Josephson array at offset charge 1/4 on the body-centred cubic lattice: moment bootstrap

On the infinite body-centred cubic lattice, each site has a phase θ and an integer charge n = −i∂/∂θ. A site has 8 neighbours. With ν = n − 1/4 and θ_ij = θ_i − θ_j,
H = ½ Σ ν_i² − 0.05 Σ_⟨ij⟩ cos θ_ij.
Bound the ground-state energy per site, e.

Bounds and proved ranges are rounded outwards (lower ends down, upper ends up). Gaps come from the rounded bounds.

A first lower bound is an uncertainty relation. Let C + iS = 0.05 Σ_j exp i(θ − θ_j) around a site, so that C² + S² ≤ 0.16. For A = ν − i(3/4)S, A†A ≥ 0 reads ν² ≥ ¾C − (9/16)S². A site's energy is at least ½ν² − ½C ≥ (9/32)C² − (1/8)C − 0.045, so e ≥ −53/900. Using instead ν² ≥ 1/16 and C ≤ 0.4 gives −0.16875.

Trial states give the upper bounds 0.03090 from a mean-field product with ⟨n⟩ = 0.03 and |⟨exp iθ⟩| = 0.24; 0.02980 from a product of clusters of 4 sites. A pair gas starts from n = 0 everywhere, with energy 0.03125. Exciting a bond to the normalized first-order correction to its two sites costs Δ = 1, with matrix element τ = 0.03536. Let ψ be the square root of a distribution that excites disjoint bonds with weight y² each, y = 0.035. As ψ ≥ 0 and no off-diagonal element of H is positive, other hops can be dropped, and a bond that is excited with probability w adds at most w(Δ − 2τ/y). The monomer–dimer recursion gives w ≥ 0.001202. With 4 bonds per site that adds at most −0.00490, so e ≤ 0.02635.

The bootstrap works with the moments of a large periodic lattice's ground state, which stays a ground state when averaged over the space group, complex conjugation and the global phase. Let 1 be a neighbour of site 0, with a prime for another such neighbour, and average over the choices. Products are Weyl-ordered. Then
e = ½⟨ν²⟩ − 0.2⟨cos(θ₀ − θ₁)⟩.
Minimizing this under constraints that the ground state obeys gives a lower bound. For any operators O, the matrix ⟨O†O′⟩ is positive (positivity), and ⟨[H, O]⟩ = 0 (stationarity). As no O can lower the energy, the matrix G(O, O′) = ½⟨O†[H, O′] + O′†[H, O]⟩ is positive too (stability). For example,
⟨[H, ν₀ exp i(θ₀ − θ₁)]⟩ = −0.025 − 0.175⟨cos(θ₁ − θ₁′)⟩ − ⟨ν₀ν₁ cos(θ₀ − θ₁)⟩ + ⟨ν₀² cos(θ₀ − θ₁)⟩ + 0.025⟨cos(2θ₀ − 2θ₁)⟩ + 0.175⟨cos(2θ₀ − θ₁ − θ₁′)⟩ = 0
G(exp(iθ), exp(iθ)) = 1/2 + ⟨ν⟩
G(exp(−iθ), exp(−iθ)) = 1/2 − ⟨ν⟩
G(exp i(θ₀ − θ₁), exp i(θ₀ − θ₁)) = 1

The first rung is positivity for the operators 1, ν₀, and ν_j and exp ±iθ_0j for the 8 neighbours j of site 0. Later rungs add stationarity and stability, which grow with the moments in use, and these groups of operators (not counting any that the first rung has):
phases (9 operators): exp iθ within one step
two-step (108 operators): exp iθ_ik for two-step paths ijk that contain site 0
doubles (16 operators): exp 2iθ_ij on bonds at site 0
kicks (100 operators): exp iθ_i times 1, ν_i, ν_j or exp iθ_ij, and adjoints, on the same bonds
currents (32 operators): ν_i exp ±iθ_ij there
integers: ⟨O†N(N − 1)O′⟩ is positive for phase factors O, as N = n₀ or n₀ + n_j is a whole number
Each dual certificate is checked in interval arithmetic. Its residual is controlled by a priori bounds from ⟨ν²⟩ ≤ 0.47, which holds because e is at most the energy of n = 0.

Each row keeps the earlier constraints. Where there was a choice, the first column shows the gap that each candidate would leave, and the best was taken. Gaps to 0.02635 are relative to the best trial state's gain over the state n = 0, which is 1/32 − 0.02635 = 0.00490.
gap if added | added | moments | largest matrix | e ≥ | gap | seconds (other candidates excluded)
– | first rung | 18 | 26 | −0.03898 | 1333% | 0.02
phases 1333%, two-step 973%, doubles 1030%, kicks 767%, currents 770%, integers 910%, stationarity 1333%, stability 1333% | kicks | 67 | 50 | −0.01122 | 767% | 0.1
phases 767%, two-step 765%, doubles 767%, currents 766%, integers 240%, stationarity 757%, stability 767% | integers | 120 | 50 | 0.01457 | 240% | 0.1
phases 240%, two-step 232%, doubles 240%, currents 210%, stationarity 223%, stability 238% | currents | 123 | 58 | 0.01606 | 210% | 0.2
phases 210%, two-step 136%, doubles 205%, stationarity 196%, stability 205% | two-step | 660 | 166 | 0.01969 | 136% | 3
phases 136%, doubles 132%, stationarity 125%, stability 136% | stationarity | 660 | 166 | 0.02021 | 125% | 3
phases 125%, doubles 118%, stability 125% | doubles | 696 | 182 | 0.02055 | 118% | 3
phases 118%, stability 118% | phases | 696 | 182 | 0.02055 | 118% | 3
– | stability | 757 | 182 | 0.02055 | 118% | 3
The last rung has 20 stationarity equations. Its gap is 690% without integers, 198% without currents, 187% without two-step, 132% without stationarity, 125% without doubles and still 118% without any one of kicks, phases or stability.

Some optimal moments of the first and last rungs follow. They are uncertified, and quantities at an optimum use their unrounded values. Extremizing a moment on the last rung, with the energy held below the best trial state's, proves a range for it. A dash marks a first-rung moment that isn't in e.
moment | first rung | last rung | proved range
⟨ν⟩ | – | −0.19 | −0.27 to −0.07
⟨ν²⟩ | 0.06 | 0.12 | 0.06 to 0.20
⟨cos(θ₀ − θ₁)⟩ | 0.35 | 0.20 | 0.04 to 0.35
⟨ν₀ν₁⟩ | – | 0.03 | −0.04 to 0.08
⟨cos(2θ₀ − 2θ₁)⟩ | – | 0.001 | −0.036 to 0.042
The bounds leave open whether the mean charge ⟨n⟩ = ⟨ν⟩ + 1/4 is exactly 0. In all, 0.02055 ≤ e ≤ 0.02635.

With kicks, integers, currents, two-step and stationarity added, at other Josephson couplings:
factor | e ≥ | trial state's e | ⟨ν⟩
1/4 | 0.030921 | 0.030938 | −0.25007 to −0.24983
1/2 | 0.02980 | 0.03001 | −0.2507 to −0.2464
2 | −0.053 | −0.027 | −0.28 to 0.18
4 | −0.272 | −0.235 | −0.28 to 0.26